Consistent marginals for the spin-½ XX chain with a field along x

Each site n ∈ ℤ has a spin Sₙ of length ½ (ħ = 1), and

H = Σₙ [−(SˣₙSˣₙ₊₁ + SʸₙSʸₙ₊₁) − Sˣₙ].

Bound the ground-state energy per site, e, by requiring a cluster's density matrix to look translation invariant.

Gaps and percentages come from the printed, rounded numbers.

On S₁…S₄, sharing each term equally among its copies gives

K = −(1/3) (Sˣ₁Sˣ₂ + Sʸ₁Sʸ₂ + Sˣ₂Sˣ₃ + Sʸ₂Sʸ₃ + Sˣ₃Sˣ₄ + Sʸ₃Sʸ₄) − (1/4) (Sˣ₁ + Sˣ₂ + Sˣ₃ + Sˣ₄),

whose translates add up to H. The lowest of the 16 levels of K is −0.77910. So e ≥ −0.77910 (bounds are verified and rounded outwards). Averaged over translations, the true state has the same reduced density matrix (marginal) on S₁S₂S₃ and S₂S₃S₄, and minimizing ⟨K⟩ under that condition raises the bound to −0.77154. To see what matters, each row below requires one more operator to have the same mean on all its copies in the cluster. Each was picked for its gain and simplicity, from up to 13 tried at that step.

operator | copies' means in the previous optimal density matrix | e ≥ | part of the full gain so far
Sˣₙ | 0.484, 0.475, 0.475, 0.484 | −0.77540 | 49%
SˣₙSˣₙ₊₁ + SʸₙSʸₙ₊₁ | 0.310, 0.263, 0.310 | −0.77154 | 100%

The multipliers of these conditions add terms that cancel between translates. Rounded, they give the certificate

K′ = −0.25 (Sˣ₁Sˣ₂ + Sʸ₁Sʸ₂) − 0.5 (Sˣ₂Sˣ₃ + Sʸ₂Sʸ₃) − 0.25 (Sˣ₃Sˣ₄ + Sʸ₃Sʸ₄) + 0.1 Sˣ₁ − 0.6 Sˣ₂ − 0.6 Sˣ₃ + 0.1 Sˣ₄.

The lowest of the 16 levels of K′ is −0.77155. So e ≥ −0.77155. The last row's −0.77154 uses the multipliers before rounding, in a separate certificate.

On S₁…S₅, equal shares give −0.77688, and equal marginals on S₁…S₄ and S₂…S₅ give −0.77102.

operator | copies' means in the previous optimal density matrix | e ≥ | part of the full gain so far
SˣₙSˣₙ₊₁ | 0.245, 0.238, 0.238, 0.245 | −0.77154 | 91%
Sˣₙ | 0.489, 0.484, 0.481, 0.484, 0.489 | −0.77107 | 99%

Rounded, the multipliers of these conditions give

K″ = −0.25 (Sˣ₁Sˣ₂ + Sʸ₁Sʸ₂) − 0.25 (Sˣ₂Sˣ₃ + Sʸ₂Sʸ₃) − 0.25 (Sˣ₃Sˣ₄ + Sʸ₃Sʸ₄) − 0.25 (Sˣ₄Sˣ₅ + Sʸ₄Sʸ₅) − 0.1 Sˣ₁ − 0.3 Sˣ₂ − 0.2 Sˣ₃ − 0.3 Sˣ₄ − 0.1 Sˣ₅ + 0.4 Sˣ₁Sˣ₂ − 0.4 Sˣ₂Sˣ₃ − 0.4 Sˣ₃Sˣ₄ + 0.4 Sˣ₄Sˣ₅.

The lowest of the 32 levels of K″ is −0.77131. So e ≥ −0.77131. The last row's −0.77107 uses the multipliers before rounding, and the full −0.77102 uses all the conditions, in separate certificates.

Matrix-product states of bond dimension χ give e ≤ −0.770882 (χ = 2) and −0.770892 (χ = 4 to 32). The best product state found has −0.750000, so the correlation energy is about 0.020892. The table's three lower bounds impose no condition, equal means for the terms of H, and equal marginals. The gap from the third to −0.770892 is given relative to the correlation energy.

cluster | states | no condition | terms of H | marginals | gap | time
S₁S₂ | 4 | −0.810 | −0.810 | −0.810 | 187% | 0.01 s
S₁S₂S₃ | 8 | −0.784 | −0.7743 | −0.7743 | 16% | 0.01 s
S₁…S₄ | 16 | −0.77910 | −0.77154 | −0.77154 | 3.1% | 0.01 s
S₁…S₅ | 32 | −0.77688 | −0.77104 | −0.77102 | 0.61% | 0.02 s
S₁…S₆ | 64 | −0.7756 | −0.770939 | −0.770921 | 0.14% | 0.1 s
S₁…S₇ | 128 | −0.7748 | −0.770915 | −0.770900 | 0.038% | 2 s

Hence −0.770900 ≤ e ≤ −0.770892. The lower bound comes from the marginals on S₁…S₇, by a separate certificate that is not printed.

uncertified mean | optimum on 4 spins | on 7 | trial state
SˣₙSˣₙ₊₁ + SʸₙSʸₙ₊₁ | 0.287 | 0.285 | 0.285
Sˣₙ | 0.485 | 0.486 | 0.486

The optimum has entropy under 0.01 bits on S₁…S₄ but 0.11 on S₁S₂S₃, a drop that no translation-invariant state can have. On S₁…S₇ the drop is 0.11 bits.

With coefficient g on O = Sˣₙ, equal marginals within S₁…S₆ and freshly optimized trial states with χ ≤ 16 give:

g | e ≥ | e ≤ | product state | gap | ⟨O⟩ at the optimum | in the trial state
−0.25 | −0.41796 | −0.41715 | −0.37500 | 1.9% | 0.436 | 0.442
−0.5 | −0.53162 | −0.53142 | −0.50000 | 0.64% | 0.467 | 0.468
−1 | −0.770921 | −0.770892 | −0.750000 | 0.14% | 0.486 | 0.486
−1.5 | −1.015663 | −1.015655 | −1.000000 | 0.051% | 0.492 | 0.492
−2 | −1.262521 | −1.262517 | −1.250000 | 0.032% | 0.495 | 0.495